Which orbitals need the T2′ condition

Example 1: para-benzyne, in the valence orbitals of 6-31G

para-benzyne (C₆H₄, SMILES [c]1cc[c]cc1, with its heavy atoms numbered from the left). Its nuclei are fixed at these points, in Å:
C1 0 0 1.349
C2 0 1.18 0.723
C3 0 1.18 −0.723
C4 0 0 −1.349
C5 0 −1.18 −0.723
C6 0 −1.18 0.723
H7 0 2.144 1.2
H8 0 2.144 −1.2
H9 0 −2.144 −1.2
H10 0 −2.144 1.2
We keep 28 electrons in 28 localized RHF/6-31G valence orbitals, freeze 12 core electrons and leave out everything beyond the span of the intrinsic atomic orbitals (built on a minimal ANO-RCC basis). Filled in Hartree–Fock: 1 = σ(C1–C2), 2 = πx(C1–C2–C3), 3 = sp(C1) − sp(C4), 4 = πx(C1–C6–C5), 5 = σ(C1–C6), 6 = σ(C2–C3), 7 = σ(C2–H7), 8 = σ(C3–C4), 9 = πx(C3–C4–C5), 10 = σ(C3–H8), 11 = σ(C4–C5), 12 = σ(C5–C6), 13 = σ(C5–H9), 14 = σ(C6–H10). Empty: 15 = σ*(C1–C2), 16 = πx*(C2–C1–C6), 17 = pz(C1) − pz(C4), 18 = σ*(C1–C6), 19 = σ*(C2–C3), 20 = πx*(C2–C3–C4), 21 = σ*(C2–H7), 22 = σ*(C3–C4), 23 = σ*(C3–H8), 24 = σ*(C4–C5), 25 = πx*(C4–C5–C6), 26 = σ*(C5–C6), 27 = σ*(C5–H9), 28 = σ*(C6–H10).

H is the Hamiltonian in these orbitals, defined by its integrals rounded to doubles, and E₀ is its lowest singlet energy, in this finite basis and not the continuum. Energies are in millihartree, measured from the Hartree–Fock energy, rounded to −229.19003 hartree. Hartree–Fock means the solution that our iterations reach, which need not be the lowest. Bounds are proved, rounding errors included, and other numbers are only computed. The bounds are rounded outwards, and the windows between them come from the printed numbers, as do percentages. A solve can stop short of its optimum, usually by under 0.1 millihartree, so two solves of the same program can differ slightly.

A lower bound L comes from a semidefinite program that writes H − L as a sum of squares, plus terms that vanish at this electron number and spin. The P, Q and G conditions supply the squares O†O in which O is a sum of terms a_p a_q (P), of terms a†_p a†_q (Q), or of terms a†_p a_q and a constant (G). The T2′ condition supplies (C + u)†(C + u) + (C + v)(C + v)†, whose three-body parts cancel. Here C is a sum of cubic terms a†_p a_q a_r, and u and v are sums of single annihilators. We use the doublet part of T2′, in which C has spin ½ and is a sum of terms E_pq a_r, where E_pq = a†_p↑ a_q↑ + a†_p↓ a_q↓. The dual program minimizes the energy over one- and two-electron density matrices that give the vanishing terms a zero mean and no allowed square a negative one. No real state need have these relaxed density matrices. A square's mean is a quadratic form in its coefficients, so each condition says that this form's matrix has no negative eigenvalue. To write it, we normal-order the terms with respect to Hartree–Fock, and count distinct products of spin-orbital operators as orthonormal.

An upper bound comes from a trial state, for which we try two or more choices of orbitals and starting point, suggested by a rough solve with T2′, and keep the most promising. Apart from the bound, we compute the state's second-order perturbation correction, from a random sample of its terms if there are too many to sum.

A selected-CI trial state of about 500,000 determinants in localized orbitals gives E₀ ≤ −467.8, and second-order perturbation theory would lower its energy by 15.3. P, Q and G give E₀ ≥ −686.1, so the window between the bounds is 218.3 wide.

The whole T2′ matrix has rows for 28³ = 21952 index triples pqr. It gives E₀ ≥ −497.2, a window of 29.4. To see which orbitals it needs, we now allow only the triples with at least two indices in a set A, and let u and v range over all orbitals. Each round tries adding each group of orbitals to A, and also loosening the rule so that a triple needs one index fewer in A, and keeps the change that gains most per new triple. Where two tries are the same up to symmetry, we may solve just one. We stop once we have 94% of the whole matrix's gain or 70% of its triples, or when only one group is left. A group's change in occupation is the sum of |occupation − Hartree–Fock occupation| over its orbitals.
group | orbitals | change in occupation in the trial state | in the relaxed density matrices of P, Q and G
σ(C1–C2) | 1, 15 | 0.037 | 0.067
πx(C1–C2–C3) | 2 | 0.066 | 0.112
mixed(3) | 3 | 0.423 | 0.458
πx(C1–C6–C5) | 4 | 0.066 | 0.112
σ(C1–C6) | 5, 18 | 0.037 | 0.067
σ(C2–C3) | 6, 19 | 0.047 | 0.077
C–H bonds | 7, 10, 13, 14, 21, 23, 27, 28 | 0.174 | 0.298
σ(C3–C4) | 8, 22 | 0.037 | 0.067
πx(C3–C4–C5) | 9 | 0.064 | 0.109
σ(C4–C5) | 11, 24 | 0.037 | 0.067
σ(C5–C6) | 12, 26 | 0.047 | 0.077
πx(C2–C1–C6) | 16 | 0.063 | 0.097
mixed(17) | 17 | 0.415 | 0.468
πx(C2–C3–C4) | 20 | 0.069 | 0.109
πx(C4–C5–C6) | 25 | 0.069 | 0.109

Before trying a change, we find the lowest and the fifth-lowest eigenvalue of the enlarged T2′ matrix at the present relaxed density matrices, in thousandths. A negative eigenvalue is a violation, and any above −0.05 is shown as 0. We also find the excess pair energy: how much lower the relaxed density matrices put the mean of H's double excitations ij → ab, from occupied to empty orbitals, than the trial state does. It counts the excitations whose four indices would contain an allowed triple for the first time. We leave it out where it is negligible for every change, and altogether if the relaxed one-electron density matrix, with either none or all of the triples, is far from the trial state's.

Round 1, with A empty.
change | new triples | lowest eigenvalue | fifth | excess pair energy
σ(C1–C2) | 320 | −3.4 | −2.7 | 16.3
πx(C1–C2–C3) | 82 | 0 | 0 | 5.4
mixed(3) | 82 | 0 | 0 | −0.1
πx(C1–C6–C5) | 82 | 0 | 0 | 5.4
σ(C1–C6) | 320 | −3.4 | −2.7 | 16.3
σ(C2–C3) | 320 | −4.9 | −3.0 | 17.9
C–H bonds | 4352 | −11.1 | −9.7 | 42.5
σ(C3–C4) | 320 | −3.4 | −2.7 | 16.3
πx(C3–C4–C5) | 82 | 0 | 0 | 5.0
σ(C4–C5) | 320 | −3.4 | −2.7 | 16.3
σ(C5–C6) | 320 | −4.9 | −3.0 | 17.9
πx(C2–C1–C6) | 82 | 0 | 0 | 6.3
mixed(17) | 82 | 0 | 0 | 0.9
πx(C2–C3–C4) | 82 | 0 | 0 | 7.1
πx(C4–C5–C6) | 82 | 0 | 0 | 7.1
Gains (here and below, from the unrounded bounds), largest first: C–H bonds 8.3, σ(C2–C3) 0.70, σ(C5–C6) 0.70, σ(C1–C2) 0.55, σ(C1–C6) 0.55, σ(C3–C4) 0.55, σ(C4–C5) 0.55, πx(C1–C2–C3) 0.00, mixed(3) 0.00, πx(C1–C6–C5) 0.00, πx(C3–C4–C5) 0.00, πx(C2–C1–C6) 0.00, mixed(17) 0.00, πx(C2–C3–C4) 0.00, πx(C4–C5–C6) 0.00.
We add σ(C2–C3), which allows 2³ + 3·2²·26 = 320 triples and gives E₀ ≥ −685.4, a window of 217.6.

Round 2, with A = {6, 19}.
change | new triples | lowest eigenvalue | fifth | excess pair energy
σ(C1–C2) | 896 | −8.0 | −6.4 | 20.0
πx(C1–C2–C3) | 382 | −4.5 | −3.1 | 11.0
mixed(3) | 382 | −4.1 | −2.7 | 6.1
πx(C1–C6–C5) | 382 | −2.7 | −1.4 | 6.4
σ(C1–C6) | 896 | −5.0 | −3.9 | 17.7
C–H bonds | 6080 | −17.5 | −14.3 | 50.6
σ(C3–C4) | 896 | −8.0 | −6.4 | 20.1
πx(C3–C4–C5) | 382 | −3.6 | −2.3 | 7.9
σ(C4–C5) | 896 | −5.0 | −3.9 | 17.7
σ(C5–C6) | 896 | −6.4 | −4.0 | 19.5
πx(C2–C1–C6) | 382 | −4.0 | −2.6 | 10.7
mixed(17) | 382 | −3.9 | −3.0 | 8.1
πx(C2–C3–C4) | 382 | −5.0 | −3.0 | 12.1
πx(C4–C5–C6) | 382 | −2.4 | −1.5 | 9.1
looser rule | 4056 | −21.5 | −12.4 | 27.2
Gains, largest first: C–H bonds 18.9, looser rule 18.8, σ(C1–C2) 4.2, σ(C3–C4) 4.2, σ(C1–C6) 1.5, σ(C4–C5) 1.5, σ(C5–C6) 1.3, mixed(17) 0.92, πx(C2–C3–C4) 0.88, πx(C1–C2–C3) 0.87, mixed(3) 0.83, πx(C2–C1–C6) 0.51, πx(C3–C4–C5) 0.38, πx(C4–C5–C6) 0.23, πx(C1–C6–C5) 0.19.
We add σ(C1–C2), which allows 4³ + 3·4²·24 = 1216 triples and gives E₀ ≥ −681.2, a window of 213.4.

Round 3, with A = {1, 6, 15, 19}.
change | new triples | lowest eigenvalue | fifth | excess pair energy
πx(C1–C2–C3) | 634 | −6.0 | −3.9 | 12.7
mixed(3) | 634 | −5.0 | −3.7 | 7.8
πx(C1–C6–C5) | 634 | −3.8 | −2.4 | 8.0
σ(C1–C6) | 1376 | −8.8 | −7.3 | 20.8
C–H bonds | 7424 | −19.4 | −16.3 | 50.4
σ(C3–C4) | 1376 | −8.4 | −6.9 | 20.1
πx(C3–C4–C5) | 634 | −4.0 | −2.6 | 8.5
σ(C4–C5) | 1376 | −6.0 | −4.3 | 17.9
σ(C5–C6) | 1376 | −7.3 | −5.7 | 20.8
πx(C2–C1–C6) | 634 | −5.4 | −4.2 | 12.8
mixed(17) | 634 | −4.4 | −3.5 | 9.5
πx(C2–C3–C4) | 634 | −4.7 | −3.9 | 14.0
πx(C4–C5–C6) | 634 | −2.8 | −2.0 | 10.5
looser rule | 6912 | −22.2 | −15.5 | 33.6
Gains, largest first: looser rule 35.8, C–H bonds 26.0, σ(C1–C6) 6.3, σ(C3–C4) 5.5, πx(C1–C2–C3) 3.6, πx(C2–C1–C6) 3.1, mixed(17) 3.1, σ(C5–C6) 2.9, mixed(3) 2.8, πx(C2–C3–C4) 2.3, σ(C4–C5) 2.2, πx(C1–C6–C5) 1.2, πx(C3–C4–C5) 0.95, πx(C4–C5–C6) 0.81.
We add πx(C1–C2–C3), which allows 5³ + 3·5²·23 = 1850 triples and gives E₀ ≥ −677.6, a window of 209.8.

Round 4, with A = {1, 2, 6, 15, 19}.
change | new triples | lowest eigenvalue | fifth | excess pair energy
mixed(3) | 742 | −15.2 | −5.2 | 10.5
πx(C1–C6–C5) | 742 | −9.0 | −3.5 | 10.1
σ(C1–C6) | 1580 | −10.9 | −8.6 | 20.8
C–H bonds | 7952 | −21.8 | −19.7 | 50.8
σ(C3–C4) | 1580 | −10.1 | −7.7 | 20.9
πx(C3–C4–C5) | 742 | −9.2 | −3.9 | 10.6
σ(C4–C5) | 1580 | −6.7 | −5.3 | 18.5
σ(C5–C6) | 1580 | −7.7 | −6.2 | 21.5
πx(C2–C1–C6) | 742 | −13.1 | −6.8 | 12.2
mixed(17) | 742 | −8.5 | −4.3 | 12.2
πx(C2–C3–C4) | 742 | −13.8 | −6.8 | 15.8
πx(C4–C5–C6) | 742 | −9.1 | −3.8 | 13.8
looser rule | 7935 | −28.1 | −21.7 | 41.2
Gains, largest first: looser rule 41.9, C–H bonds 32.8, σ(C1–C6) 9.0, σ(C3–C4) 7.4, πx(C2–C1–C6) 4.9, mixed(17) 4.7, mixed(3) 4.6, πx(C2–C3–C4) 4.1, σ(C5–C6) 3.9, σ(C4–C5) 3.0, πx(C1–C6–C5) 2.7, πx(C3–C4–C5) 2.3, πx(C4–C5–C6) 2.0.
We add πx(C2–C1–C6), which allows 6³ + 3·6²·22 = 2592 triples and gives E₀ ≥ −672.7, a window of 204.9.

Round 5, with A = {1, 2, 6, 15, 16, 19}.
change | new triples | lowest eigenvalue | fifth | excess pair energy
mixed(3) | 838 | −20.1 | −8.1 | 12.9
πx(C1–C6–C5) | 838 | −11.2 | −7.6 | 18.2
σ(C1–C6) | 1760 | −14.0 | −9.0 | 19.8
C–H bonds | 8384 | −23.4 | −20.7 | 51.4
σ(C3–C4) | 1760 | −10.5 | −8.3 | 21.2
πx(C3–C4–C5) | 838 | −11.7 | −5.4 | 13.4
σ(C4–C5) | 1760 | −7.3 | −6.1 | 19.4
σ(C5–C6) | 1760 | −9.1 | −7.9 | 25.3
mixed(17) | 838 | −14.0 | −5.8 | 16.6
πx(C2–C3–C4) | 838 | −13.3 | −8.2 | 17.1
πx(C4–C5–C6) | 838 | −9.8 | −5.0 | 15.3
looser rule | 8712 | −35.6 | −24.2 | 50.7
Gains, largest first: looser rule 48.2, C–H bonds 37.7, σ(C1–C6) 12.1, σ(C3–C4) 8.6, mixed(17) 6.5, mixed(3) 6.2, πx(C2–C3–C4) 6.0, σ(C5–C6) 5.7, πx(C1–C6–C5) 5.6, σ(C4–C5) 3.9, πx(C3–C4–C5) 3.6, πx(C4–C5–C6) 3.3.
We add mixed(17), which allows 7³ + 3·7²·21 = 3430 triples and gives E₀ ≥ −666.3, a window of 198.5.

Round 6, with A = {1, 2, 6, 15–17, 19}.
change | new triples | lowest eigenvalue | fifth | excess pair energy
mixed(3) | 922 | −16.2 | −9.9 | 16.1
πx(C1–C6–C5) | 922 | −12.8 | −9.6 | 17.0
σ(C1–C6) | 1916 | −15.1 | −9.8 | 19.9
C–H bonds | 8720 | −26.8 | −22.5 | 53.5
σ(C3–C4) | 1916 | −11.8 | −9.3 | 22.3
πx(C3–C4–C5) | 922 | −14.3 | −6.5 | 16.2
σ(C4–C5) | 1916 | −10.5 | −7.5 | 22.0
σ(C5–C6) | 1916 | −12.0 | −9.6 | 26.4
πx(C2–C3–C4) | 922 | −15.0 | −9.8 | 17.9
πx(C4–C5–C6) | 922 | −12.4 | −7.6 | 19.4
looser rule | 9261 | −42.7 | −29.2 | 54.4
Gains, largest first: looser rule 55.6, C–H bonds 43.5, σ(C1–C6) 14.0, σ(C3–C4) 11.3, σ(C5–C6) 8.8, mixed(3) 8.4, πx(C1–C6–C5) 7.2, πx(C2–C3–C4) 7.2, σ(C4–C5) 6.5, πx(C3–C4–C5) 5.0, πx(C4–C5–C6) 4.5.
We add mixed(3), which allows 8³ + 3·8²·20 = 4352 triples and gives E₀ ≥ −657.9, a window of 190.1.

Round 7, with A = {1–3, 6, 15–17, 19}.
change | new triples | lowest eigenvalue | fifth | excess pair energy
πx(C1–C6–C5) | 994 | −14.3 | −9.5 | 14.8
σ(C1–C6) | 2048 | −14.2 | −9.8 | 17.9
C–H bonds | 8960 | −25.4 | −23.4 | 51.5
σ(C3–C4) | 2048 | −14.3 | −10.3 | 21.6
πx(C3–C4–C5) | 994 | −14.9 | −8.2 | 13.7
σ(C4–C5) | 2048 | −13.8 | −9.2 | 21.7
σ(C5–C6) | 2048 | −13.0 | −11.6 | 27.0
πx(C2–C3–C4) | 994 | −15.7 | −8.8 | 15.3
πx(C4–C5–C6) | 994 | −15.9 | −9.1 | 17.4
looser rule | 9600 | −36.7 | −28.2 | 46.4
Gains, largest first: looser rule 59.2, C–H bonds 47.7, σ(C1–C6) 15.7, σ(C3–C4) 14.1, σ(C5–C6) 12.5, σ(C4–C5) 9.9, πx(C1–C6–C5) 8.4, πx(C2–C3–C4) 8.3, πx(C3–C4–C5) 6.1, πx(C4–C5–C6) 5.9.
We add πx(C1–C6–C5), which allows 9³ + 3·9²·19 = 5346 triples and gives E₀ ≥ −649.5, a window of 181.7.

Round 8, with A = {1–4, 6, 15–17, 19}.
change | new triples | lowest eigenvalue | fifth | excess pair energy
σ(C1–C6) | 2156 | −12.9 | −10.3 | 16.3
C–H bonds | 9104 | −27.8 | −24.5 | 51.5
σ(C3–C4) | 2156 | −14.9 | −11.4 | 21.8
πx(C3–C4–C5) | 1054 | −17.3 | −8.8 | 14.5
σ(C4–C5) | 2156 | −14.2 | −10.6 | 23.1
σ(C5–C6) | 2156 | −13.6 | −11.6 | 26.2
πx(C2–C3–C4) | 1054 | −15.8 | −8.7 | 14.6
πx(C4–C5–C6) | 1054 | −17.1 | −10.5 | 21.4
looser rule | 9747 | −42.1 | −26.3 | 47.0
Gains, largest first: looser rule 63.0, C–H bonds 52.1, σ(C1–C6) 16.3, σ(C5–C6) 15.7, σ(C3–C4) 15.5, σ(C4–C5) 12.1, πx(C3–C4–C5) 9.2, πx(C2–C3–C4) 9.0, πx(C4–C5–C6) 9.0.
We add πx(C3–C4–C5), which allows 10³ + 3·10²·18 = 6400 triples and gives E₀ ≥ −640.2, a window of 172.4.

Round 9, with A = {1–4, 6, 9, 15–17, 19}.
change | new triples | lowest eigenvalue | fifth | excess pair energy
σ(C1–C6) | 2240 | −12.2 | −10.3 | 15.8
C–H bonds | 9152 | −28.0 | −24.9 | 50.9
σ(C3–C4) | 2240 | −16.8 | −12.5 | 23.3
σ(C4–C5) | 2240 | −15.6 | −11.9 | 24.7
σ(C5–C6) | 2240 | −14.4 | −11.8 | 25.3
πx(C2–C3–C4) | 1102 | −10.8 | −9.3 | 16.2
πx(C4–C5–C6) | 1102 | −12.2 | −10.4 | 22.3
looser rule | 9720 | −38.8 | −25.2 | 51.2
Gains, largest first: looser rule 70.4, C–H bonds 56.3, σ(C3–C4) 20.2, σ(C5–C6) 18.0, σ(C4–C5) 17.0, σ(C1–C6) 16.9, πx(C4–C5–C6) 12.0, πx(C2–C3–C4) 10.5.
We add πx(C4–C5–C6), which allows 11³ + 3·11²·17 = 7502 triples and gives E₀ ≥ −628.3, a window of 160.5.

Round 10, with A = {1–4, 6, 9, 15–17, 19, 25}.
change | new triples | lowest eigenvalue | fifth | excess pair energy
σ(C1–C6) | 2300 | −11.7 | −10.7 | 13.4
C–H bonds | 9104 | −28.0 | −24.4 | 42.4
σ(C3–C4) | 2300 | −16.9 | −13.6 | 20.9
σ(C4–C5) | 2300 | −16.8 | −10.7 | 20.1
σ(C5–C6) | 2300 | −13.5 | −10.9 | 19.9
πx(C2–C3–C4) | 1138 | −13.6 | −10.3 | 18.1
looser rule | 9537 | −38.1 | −22.6 | 34.8
Gains, largest first: looser rule 69.3, C–H bonds 58.4, σ(C3–C4) 22.7, σ(C4–C5) 19.4, σ(C5–C6) 17.9, σ(C1–C6) 17.5, πx(C2–C3–C4) 15.4.
We add πx(C2–C3–C4), which allows 12³ + 3·12²·16 = 8640 triples and gives E₀ ≥ −612.8, a window of 145.0.

Round 11, with A = {1–4, 6, 9, 15–17, 19, 20, 25}.
change | new triples | lowest eigenvalue | fifth | excess pair energy
σ(C1–C6) | 2336 | −10.9 | −9.5 | 12.0
C–H bonds | 8960 | −24.1 | −22.1 | 32.6
σ(C3–C4) | 2336 | −15.3 | −9.9 | 14.1
σ(C4–C5) | 2336 | −14.6 | −9.7 | 15.2
σ(C5–C6) | 2336 | −11.9 | −9.8 | 17.7
looser rule | 9216 | −21.6 | −18.0 | 18.4
Gains, largest first: looser rule 60.7, C–H bonds 54.7, σ(C3–C4) 20.5, σ(C4–C5) 18.2, σ(C5–C6) 17.2, σ(C1–C6) 16.7.
We add σ(C3–C4), which allows 14³ + 3·14²·14 = 10976 triples and gives E₀ ≥ −592.3, a window of 124.5.

Round 12, with A = {1–4, 6, 8, 9, 15–17, 19, 20, 22, 25}.
change | new triples | lowest eigenvalue | fifth | excess pair energy
σ(C1–C6) | 2336 | −10.9 | −9.5 | 11.9
C–H bonds | 8384 | −23.8 | −21.3 | 27.7
σ(C4–C5) | 2336 | −10.9 | −9.5 | 11.9
σ(C5–C6) | 2336 | −12.2 | −10.1 | 17.4
looser rule | 8232 | −17.8 | −15.1 | 12.3
Gains, largest first: C–H bonds 53.0, looser rule 51.1, σ(C5–C6) 17.9, σ(C1–C6) 16.7, σ(C4–C5) 16.7.
We add σ(C5–C6), which allows 16³ + 3·16²·12 = 13312 triples and gives E₀ ≥ −574.4, a window of 106.6.

Round 13, with A = {1–4, 6, 8, 9, 12, 15–17, 19, 20, 22, 25, 26}.
change | new triples | lowest eigenvalue | fifth | excess pair energy
σ(C1–C6) | 2240 | −11.8 | −9.1 | 10.4
C–H bonds | 7424 | −23.5 | −22.7 | 24.4
σ(C4–C5) | 2240 | −11.8 | −9.1 | 10.4
looser rule | 6912 | −17.3 | −14.2 | 11.6
Gains, largest first: C–H bonds 56.1, looser rule 48.9, σ(C1–C6) 18.2, σ(C4–C5) 18.2.
We add σ(C1–C6), which allows 18³ + 3·18²·10 = 15552 triples and gives E₀ ≥ −556.2, a window of 88.4.

So 71% of the triples gain 129.9 of the possible 188.9, or 69%.

Example 2: the allyl radical beside the allyl radical, 3.60 Å apart (singlet), in the valence orbitals of 6-31G

The definitions and methods carry over from above, with every symbol now referring to this example.

The allyl radical beside the allyl radical, stacked in parallel 3.60 Å apart (atoms 1 to 8 are the first one's). Its nuclei are fixed at these points, in Å:
C1 −1.213 −1.8 −0.196
C2 0 −1.8 0.445
C3 1.213 −1.8 −0.196
H4 −1.269 −1.8 −1.271
H5 −2.139 −1.8 0.348
H6 0 −1.8 1.529
H7 1.269 −1.8 −1.271
H8 2.139 −1.8 0.348
C9 −1.213 1.8 −0.196
C10 0 1.8 0.445
C11 1.213 1.8 −0.196
H12 −1.269 1.8 −1.271
H13 −2.139 1.8 0.348
H14 0 1.8 1.529
H15 1.269 1.8 −1.271
H16 2.139 1.8 0.348
We keep 34 electrons in 34 localized RHF/6-31G valence orbitals, freeze 12 core electrons and leave out everything beyond the span of the intrinsic atomic orbitals (built on a minimal ANO-RCC basis). Filled in Hartree–Fock: 1 = σ(C1–C2), 2 = π(C1–C2–C3), 3 = σ(C1–H4), 4 = σ(C1–H5), 5 = py(C1) − py(C9) − py(C10), 6 = σ(C2–C3), 7 = σ(C2–H6), 8 = σ(C3–H7), 9 = σ(C3–H8), 10 = py(C3) − py(C10) − py(C11), 11 = σ(C9–C10), 12 = σ(C9–H12), 13 = σ(C9–H13), 14 = σ(C10–C11), 15 = σ(C10–H14), 16 = σ(C11–H15), 17 = σ(C11–H16). Empty: 18 = σ*(C1–C2), 19 = p(C1) − py(C2) + p(C9), 20 = σ*(C1–H4), 21 = σ*(C1–H5), 22 = σ*(C2–C3), 23 = py(C2) − p(C3) − p(C11), 24 = σ*(C2–H6), 25 = σ*(C3–H7), 26 = σ*(C3–H8), 27 = σ*(C9–C10), 28 = πy*(C9–C10–C11), 29 = σ*(C9–H12), 30 = σ*(C9–H13), 31 = σ*(C10–C11), 32 = σ*(C10–H14), 33 = σ*(C11–H15), 34 = σ*(C11–H16).

Energies are in millihartree, measured from the Hartree–Fock energy, rounded to −232.72653 hartree.

A selected-CI trial state of about 1 million determinants in localized orbitals gives E₀ ≤ −469.7, and second-order perturbation theory would lower its energy by 10.1. P, Q and G give E₀ ≥ −648.8, so the window between the bounds is 179.1 wide.

The whole T2′ matrix has rows for 34³ = 39304 index triples pqr. It gives E₀ ≥ −485.1, a window of 15.4. To see which orbitals it needs, we now allow only the triples with all three indices in a set A, and let u and v range over all orbitals.
group | orbitals | change in occupation in the trial state | in the relaxed density matrices of P, Q and G
σ(C1–C2) | 1, 18 | 0.038 | 0.062
π(C1–C2–C3) | 2 | 0.077 | 0.096
C–H bonds | 3, 4, 7–9, 12, 13, 15–17, 20, 21, 24–26, 29, 30, 32–34 | 0.409 | 0.620
mixed(5) | 5 | 0.318 | 0.337
σ(C2–C3) | 6, 22 | 0.038 | 0.062
mixed(10) | 10 | 0.318 | 0.337
σ(C9–C10) | 11, 27 | 0.038 | 0.062
σ(C10–C11) | 14, 31 | 0.038 | 0.062
mixed(19) | 19 | 0.320 | 0.349
mixed(23) | 23 | 0.320 | 0.349
πy(C9–C10–C11) | 28 | 0.077 | 0.088

We start with C–H bonds and mixed(19), where the trial state changes the occupations most. That allows 21³ = 9261 triples and gives E₀ ≥ −635.7, a window of 166.0.

Round 1, with A = {3, 4, 7–9, 12, 13, 15–17, 19–21, 24–26, 29, 30, 32–34}.
change | new triples | lowest eigenvalue | fifth | excess pair energy
σ(C1–C2) | 2906 | −13.3 | −9.5 | 18.1
π(C1–C2–C3) | 1387 | −5.9 | −3.8 | 7.9
mixed(5) | 1387 | −3.3 | −2.8 | 6.5
σ(C2–C3) | 2906 | −12.8 | −9.3 | 15.7
mixed(10) | 1387 | −3.2 | −2.7 | 7.3
σ(C9–C10) | 2906 | −12.6 | −9.3 | 14.2
σ(C10–C11) | 2906 | −12.5 | −9.3 | 14.1
mixed(23) | 1387 | −5.1 | −3.0 | 9.3
πy(C9–C10–C11) | 1387 | −5.1 | −2.6 | 7.9
looser rule | 17199 | −22.5 | −17.2 | 49.2
Gains (here and below, from the unrounded bounds), largest first: looser rule 53.2, σ(C1–C2) 13.6, σ(C2–C3) 13.1, σ(C9–C10) 12.9, σ(C10–C11) 12.8, π(C1–C2–C3) 2.7, mixed(5) 2.4, mixed(10) 2.4, mixed(23) 1.8, πy(C9–C10–C11) 1.3.
We add σ(C1–C2), which allows 23³ = 12167 triples and gives E₀ ≥ −622.0, a window of 152.3.

Round 2, with A = {1, 3, 4, 7–9, 12, 13, 15–21, 24–26, 29, 30, 32–34}.
change | new triples | lowest eigenvalue | fifth | excess pair energy
π(C1–C2–C3) | 1657 | −7.4 | −4.2 | 9.2
mixed(5) | 1657 | −4.7 | −3.0 | 6.3
σ(C2–C3) | 3458 | −17.0 | −11.0 | 14.3
mixed(10) | 1657 | −4.3 | −3.0 | 7.0
σ(C9–C10) | 3458 | −12.6 | −9.3 | 14.2
σ(C10–C11) | 3458 | −12.6 | −9.3 | 14.1
mixed(23) | 1657 | −7.4 | −3.8 | 10.7
πy(C9–C10–C11) | 1657 | −6.1 | −3.1 | 7.9
looser rule | 17457 | −27.4 | −18.1 | 45.5
Gains, largest first: looser rule 56.4, σ(C2–C3) 22.4, σ(C9–C10) 13.0, σ(C10–C11) 12.9, π(C1–C2–C3) 5.4, mixed(23) 3.6, mixed(10) 3.5, mixed(5) 3.4, πy(C9–C10–C11) 1.4.
We add σ(C2–C3), which allows 25³ = 15625 triples and gives E₀ ≥ −599.6, a window of 129.9.

Round 3, with A = {1, 3, 4, 6–9, 12, 13, 15–22, 24–26, 29, 30, 32–34}.
change | new triples | lowest eigenvalue | fifth | excess pair energy
π(C1–C2–C3) | 1951 | −9.0 | −4.9 | 10.5
mixed(5) | 1951 | −4.4 | −3.2 | 6.7
mixed(10) | 1951 | −4.4 | −3.1 | 7.3
σ(C9–C10) | 4058 | −12.7 | −9.3 | 14.2
σ(C10–C11) | 4058 | −12.6 | −9.3 | 14.1
mixed(23) | 1951 | −9.5 | −4.8 | 13.8
πy(C9–C10–C11) | 1951 | −6.3 | −3.2 | 8.0
looser rule | 16875 | −29.8 | −15.5 | 39.8
Gains, largest first: looser rule 46.5, σ(C9–C10) 13.1, σ(C10–C11) 13.1, π(C1–C2–C3) 9.1, mixed(23) 6.8, mixed(5) 4.1, mixed(10) 4.1, πy(C9–C10–C11) 1.5.
We add π(C1–C2–C3), which allows 26³ = 17576 triples and gives E₀ ≥ −590.5, a window of 120.8.

Round 4, with A = {1–4, 6–9, 12, 13, 15–22, 24–26, 29, 30, 32–34}.
change | new triples | lowest eigenvalue | fifth | excess pair energy
mixed(5) | 2107 | −9.8 | −3.9 | 6.3
mixed(10) | 2107 | −10.2 | −4.0 | 6.5
σ(C9–C10) | 4376 | −12.8 | −9.3 | 14.3
σ(C10–C11) | 4376 | −12.8 | −9.3 | 14.1
mixed(23) | 2107 | −15.5 | −7.7 | 10.3
πy(C9–C10–C11) | 2107 | −8.0 | −3.1 | 8.0
looser rule | 16224 | −28.2 | −17.1 | 30.9
Gains, largest first: looser rule 48.6, mixed(23) 14.9, σ(C9–C10) 13.3, σ(C10–C11) 13.3, mixed(5) 6.4, mixed(10) 6.3, πy(C9–C10–C11) 1.8.
We add mixed(23), which allows 27³ = 19683 triples and gives E₀ ≥ −575.6, a window of 105.9.

Round 5, with A = {1–4, 6–9, 12, 13, 15–26, 29, 30, 32–34}.
change | new triples | lowest eigenvalue | fifth | excess pair energy
mixed(5) | 2269 | −11.5 | −4.4 | 5.7
mixed(10) | 2269 | −11.5 | −4.4 | 5.7
σ(C9–C10) | 4706 | −13.0 | −9.3 | 15.6
σ(C10–C11) | 4706 | −13.0 | −9.3 | 15.6
πy(C9–C10–C11) | 2269 | −12.4 | −3.9 | 8.2
looser rule | 15309 | −26.4 | −18.9 | 25.3
Gains, largest first: looser rule 42.2, σ(C9–C10) 13.5, σ(C10–C11) 13.5, mixed(5) 7.8, mixed(10) 7.8, πy(C9–C10–C11) 2.8.
We add mixed(5), which allows 28³ = 21952 triples and gives E₀ ≥ −567.8, a window of 98.1.

Round 6, with A = {1–9, 12, 13, 15–26, 29, 30, 32–34}.
change | new triples | lowest eigenvalue | fifth | excess pair energy
mixed(10) | 2437 | −14.8 | −7.1 | 6.7
σ(C9–C10) | 5048 | −14.9 | −9.8 | 18.9
σ(C10–C11) | 5048 | −14.3 | −9.7 | 16.9
πy(C9–C10–C11) | 2437 | −19.1 | −7.8 | 9.8
looser rule | 14112 | −33.1 | −17.7 | 25.7
Gains, largest first: looser rule 42.9, σ(C9–C10) 16.2, σ(C10–C11) 15.0, mixed(10) 13.8, πy(C9–C10–C11) 7.4.
We add mixed(10), which allows 29³ = 24389 triples and gives E₀ ≥ −554.0, a window of 84.3.

Round 7, with A = {1–10, 12, 13, 15–26, 29, 30, 32–34}.
change | new triples | lowest eigenvalue | fifth | excess pair energy
σ(C9–C10) | 5402 | −16.2 | −9.6 | 20.1
σ(C10–C11) | 5402 | −16.2 | −9.6 | 20.1
πy(C9–C10–C11) | 2611 | −22.5 | −9.0 | 11.3
looser rule | 12615 | −32.5 | −17.6 | 25.3
Gains, largest first: looser rule 37.9, σ(C9–C10) 19.4, σ(C10–C11) 19.4, πy(C9–C10–C11) 10.5.
We add πy(C9–C10–C11), which allows 30³ = 27000 triples and gives E₀ ≥ −543.6, a window of 73.9.

Round 8, with A = {1–10, 12, 13, 15–26, 28–30, 32–34}.
change | new triples | lowest eigenvalue | fifth | excess pair energy
σ(C9–C10) | 5768 | −21.4 | −12.3 | 18.2
σ(C10–C11) | 5768 | −21.4 | −12.3 | 18.2
looser rule | 10800 | −23.4 | −16.0 | 22.6
Gains, largest first: looser rule 37.2, σ(C9–C10) 24.9, σ(C10–C11) 24.9.
We add σ(C9–C10), which allows 32³ = 32768 triples and gives E₀ ≥ −518.7, a window of 49.0.

So 83% of the triples gain 130.1 of the possible 163.7, or 79%.